Anticommuting sets for the cluster model in a field on two triangles that share a side

Each site has a spin ½ with Pauli matrices X, Y, Z, and a string is a product of these. Enclose the lowest eigenvalue E₀ of
  (a) H = −X₁Z₂Z₃ − 3Z₁X₂Z₃Z₄ − 3Z₁Z₂X₃Z₄ − Z₂Z₃X₄ − 2Y₁ − Y₂ − 2Y₃ − 2Y₄
  (b) H = −4X₁Z₂Z₃ − 2Z₁X₂Z₃Z₄ − 2Z₁Z₂X₃Z₄ − 2Z₂Z₃X₄ − 3X₁ − X₂ − X₃ − 3X₄
  (c) H = −2X₁Z₂Z₃ − 2Z₁X₂Z₃Z₄ − Z₁Z₂X₃Z₄ − 2Z₂Z₃X₄ − Y₁ − Y₂ − Y₃ − Y₄

Bounds are rounded outwards (lower ones down, upper ones up). Percentages come from the rounded numbers as printed.

(a) Giving each term its own lowest eigenvalue, E₀ ≥ −15. These terms anticommute:
  X₁Z₂Z₃ with Y₁, Y₂, Y₃
  Z₁X₂Z₃Z₄ with Y₁, Y₂, Y₃, Y₄
  Z₁Z₂X₃Z₄ with Y₁, Y₂, Y₃, Y₄
  Z₂Z₃X₄ with Y₂, Y₃, Y₄
A sum Σ aP of mutually anticommuting strings squares to Σ a², so it is at least −√(Σ a²). Splitting the terms into such groups,
  −2Y₁ − X₁Z₂Z₃ ≥ −√(4 + 1) = −√5
  −Y₂ − Z₂Z₃X₄ ≥ −√(1 + 1) = −√2
  −2Y₃ − 3Z₁Z₂X₃Z₄ ≥ −√(4 + 9) = −√13
  −3Z₁X₂Z₃Z₄ − 2Y₄ ≥ −√(9 + 4) = −√13
and E₀ ≥ −√2 − √5 − 2√13 ≥ −10.8614.

Putting a = ⟨P⟩ gives Σ⟨P⟩² ≤ 1 on any such set. These inequalities can be added with weights, even where the sets overlap. The weighted sets
  2 × {X₁Z₂Z₃, Y₁}
  1 × {X₁Z₂Z₃, Y₂}
  3 × {Z₂Z₃X₄, Y₃}
  5 × {Z₁Z₂X₃Z₄, Y₁}
  4 × {Z₁Z₂X₃Z₄, Y₃}
  2 × {Z₁X₂Z₃Z₄, Y₂}
  7 × {Z₁X₂Z₃Z₄, Y₄}
add up to 3⟨X₁Z₂Z₃⟩² + 9⟨Z₁X₂Z₃Z₄⟩² + 9⟨Z₁Z₂X₃Z₄⟩² + 3⟨Z₂Z₃X₄⟩² + 7⟨Y₁⟩² + 3⟨Y₂⟩² + 7⟨Y₃⟩² + 7⟨Y₄⟩² ≤ 24. By Cauchy–Schwarz, with each squared coupling divided by its coefficient in that sum,
  ⟨H⟩² ≤ 24·(1/3 + 9/9 + 9/9 + 1/3 + 4/7 + 1/3 + 4/7 + 4/7) = 792/7,
so E₀ ≥ −10.6369.

For an upper bound, start from the state with Y₁ = Y₂ = Y₃ = Y₄ = 1. With c = cos θ and s = sin θ, U = exp(iθG/2) has U†PU = cP + i·sPG if P anticommutes with G. Apply U for
  G = X₁X₂Z₃Z₄, c₁ = 4/5, s₁ = −3/5
Only products of the fixed strings have nonzero means in the starting state, so ⟨X₁Z₂Z₃⟩ = ⟨Z₂Z₃X₄⟩ = 0, ⟨Z₁X₂Z₃Z₄⟩ = ⟨Z₁Z₂X₃Z₄⟩ = −s₁ = 3/5, ⟨Y₁⟩ = ⟨Y₂⟩ = ⟨Y₃⟩ = ⟨Y₄⟩ = c₁ = 4/5. This gives ⟨H⟩ = −3·(3/5) − 3·(3/5) − 2·(4/5) − 4/5 − 2·(4/5) − 2·(4/5) = −46/5 = −9.2.

Hence −10.6369 ≤ E₀ ≤ −9.2, a gap of 16% of the trial energy's depth below the spectrum's mean (at 0). Numerically (uncertified) E₀ ≈ −9.7666, so the lower bound has 61% of the slack. In the numerical ground state the sets have Σ⟨P⟩² ≈ 0.65, 0.68, 0.68, 0.90, 0.93, 0.93, 0.90. Equality in the bound would need, among other things, ⟨X₁Z₂Z₃⟩ ≈ 0.75, ⟨Z₂Z₃X₄⟩ ≈ 0.75 and ⟨Y₂⟩ ≈ 0.75, where that state has 0.54, 0.54 and 0.63.

(b) Term by term, E₀ ≥ −18. These terms anticommute:
  X₁Z₂Z₃ with X₂, X₃
  Z₁X₂Z₃Z₄ with X₁, X₃, X₄
  Z₁Z₂X₃Z₄ with X₁, X₂, X₄
  Z₂Z₃X₄ with X₂, X₃
Grouping the terms,
  −3X₁ − 2Z₁Z₂X₃Z₄ ≥ −√(9 + 4) = −√13
  −X₂ − 4X₁Z₂Z₃ ≥ −√(1 + 16) = −√17
  −X₃ − 2Z₂Z₃X₄ ≥ −√(1 + 4) = −√5
  −3X₄ − 2Z₁X₂Z₃Z₄ ≥ −√(9 + 4) = −√13
and E₀ ≥ −√5 − 2√13 − √17 ≥ −13.5703.

The weighted sets
  6 × {X₁Z₂Z₃, X₂}
  2 × {X₁Z₂Z₃, X₃}
  4 × {Z₂Z₃X₄, X₃}
  7 × {Z₁Z₂X₃Z₄, X₄}
  7 × {Z₁X₂Z₃Z₄, X₁}
add up to 8⟨X₁Z₂Z₃⟩² + 7⟨Z₁X₂Z₃Z₄⟩² + 7⟨Z₁Z₂X₃Z₄⟩² + 4⟨Z₂Z₃X₄⟩² + 7⟨X₁⟩² + 6⟨X₂⟩² + 6⟨X₃⟩² + 7⟨X₄⟩² ≤ 26. By Cauchy–Schwarz,
  ⟨H⟩² ≤ 26·(16/8 + 4/7 + 4/7 + 4/4 + 9/7 + 1/6 + 1/6 + 9/7) = 3848/21,
so E₀ ≥ −13.5366.

For an upper bound, start from the state with X₁Z₂Z₃ = Z₂Z₃X₄ = Z₁Z₂X₃Z₄ = Z₁X₂Z₃Z₄ = 1. Apply U for
  G = Y₁Z₂X₃Z₄, c₁ = 3/5, s₁ = −4/5
Then ⟨X₁Z₂Z₃⟩ = ⟨Z₂Z₃X₄⟩ = 1, ⟨Z₁X₂Z₃Z₄⟩ = ⟨Z₁Z₂X₃Z₄⟩ = c₁ = 3/5, ⟨X₁⟩ = ⟨X₄⟩ = −s₁ = 4/5, ⟨X₂⟩ = ⟨X₃⟩ = 0. This gives ⟨H⟩ = −4 − 2·(3/5) − 2·(3/5) − 2 − 3·(4/5) − 3·(4/5) = −66/5 = −13.2.

Hence −13.5366 ≤ E₀ ≤ −13.2, a gap of 2.6% of the trial energy's depth below the spectrum's mean (at 0). Numerically E₀ ≈ −13.2246, so the lower bound has 93% of the slack. In the ground state the sets have Σ⟨P⟩² ≈ 1.00, 1.00, 1.00, 1.00, 1.00. Equality in the bound would need, among other things, ⟨X₂⟩ ≈ 0.32 and ⟨X₃⟩ ≈ 0.32, where that state has 0.01 and 0.01.

(c) Term by term, E₀ ≥ −11. These terms anticommute:
  X₁Z₂Z₃ with Y₁, Y₂, Y₃
  Z₁X₂Z₃Z₄ with Y₁, Y₂, Y₃, Y₄
  Z₁Z₂X₃Z₄ with Y₁, Y₂, Y₃, Y₄
  Z₂Z₃X₄ with Y₂, Y₃, Y₄
Grouping the terms,
  −Y₁ − 2X₁Z₂Z₃ ≥ −√(1 + 4) = −√5
  −Y₂ − 2Z₂Z₃X₄ ≥ −√(1 + 4) = −√5
  −Y₃ − Z₁Z₂X₃Z₄ ≥ −√(1 + 1) = −√2
  −2Z₁X₂Z₃Z₄ − Y₄ ≥ −√(4 + 1) = −√5
and E₀ ≥ −√2 − 3√5 ≥ −8.1225.

The weighted sets
  3 × {X₁Z₂Z₃, Y₁}
  5 × {X₁Z₂Z₃, Y₂}
  1 × {Z₂Z₃X₄, Y₂}
  7 × {Z₂Z₃X₄, Y₃}
  4 × {Z₁Z₂X₃Z₄, Y₁}
  1 × {Z₁X₂Z₃Z₄, Y₂}
  7 × {Z₁X₂Z₃Z₄, Y₄}
add up to 8⟨X₁Z₂Z₃⟩² + 8⟨Z₁X₂Z₃Z₄⟩² + 4⟨Z₁Z₂X₃Z₄⟩² + 8⟨Z₂Z₃X₄⟩² + 7⟨Y₁⟩² + 7⟨Y₂⟩² + 7⟨Y₃⟩² + 7⟨Y₄⟩² ≤ 28. By Cauchy–Schwarz,
  ⟨H⟩² ≤ 28·(4/8 + 4/8 + 1/4 + 4/8 + 1/7 + 1/7 + 1/7 + 1/7) = 65,
so E₀ ≥ −√65 ≥ −8.0623.

For an upper bound, start from the state with X₁Z₂Z₃ = Z₂Z₃X₄ = Z₁Z₂X₃Z₄ = Z₁X₂Z₃Z₄ = 1. Apply U in turn for
  G = Z₂X₃X₄, c₁ = 24/25, s₁ = 7/25
  G = Z₁Z₂Z₃, c₂ = 40/41, s₂ = −9/41
  G = Z₂Z₃Z₄, c₃ = 40/41, s₃ = −9/41
Then ⟨X₁Z₂Z₃⟩ = c₁c₂ = 192/205, ⟨Z₁X₂Z₃Z₄⟩ = ⟨Z₁Z₂X₃Z₄⟩ = c₁c₂c₃ = 1536/1681, ⟨Z₂Z₃X₄⟩ = c₁c₃ = 192/205, ⟨Y₁⟩ = −c₁s₂ = 216/1025, ⟨Y₂⟩ = ⟨Y₃⟩ = s₁c₂c₃ = 448/1681, ⟨Y₄⟩ = −c₁s₃ = 216/1025. This gives ⟨H⟩ = −2·(192/205) − 2·(1536/1681) − 1536/1681 − 2·(192/205) − 216/1025 − 448/1681 − 448/1681 − 216/1025 ≤ −7.4420.

Hence −8.0623 ≤ E₀ ≤ −7.4420, a gap of 8.3% of the trial energy's depth below the spectrum's mean (at 0). Numerically E₀ ≈ −7.5331, so the lower bound has 85% of the slack. In the ground state the sets have Σ⟨P⟩² ≈ 0.90, 0.94, 0.94, 0.94, 0.88, 0.92, 0.88. Equality in the bound would need, among other things, ⟨Y₁⟩ ≈ 0.50, ⟨Y₄⟩ ≈ 0.50 and ⟨Y₂⟩ ≈ 0.50, where that state has 0.26, 0.26 and 0.32.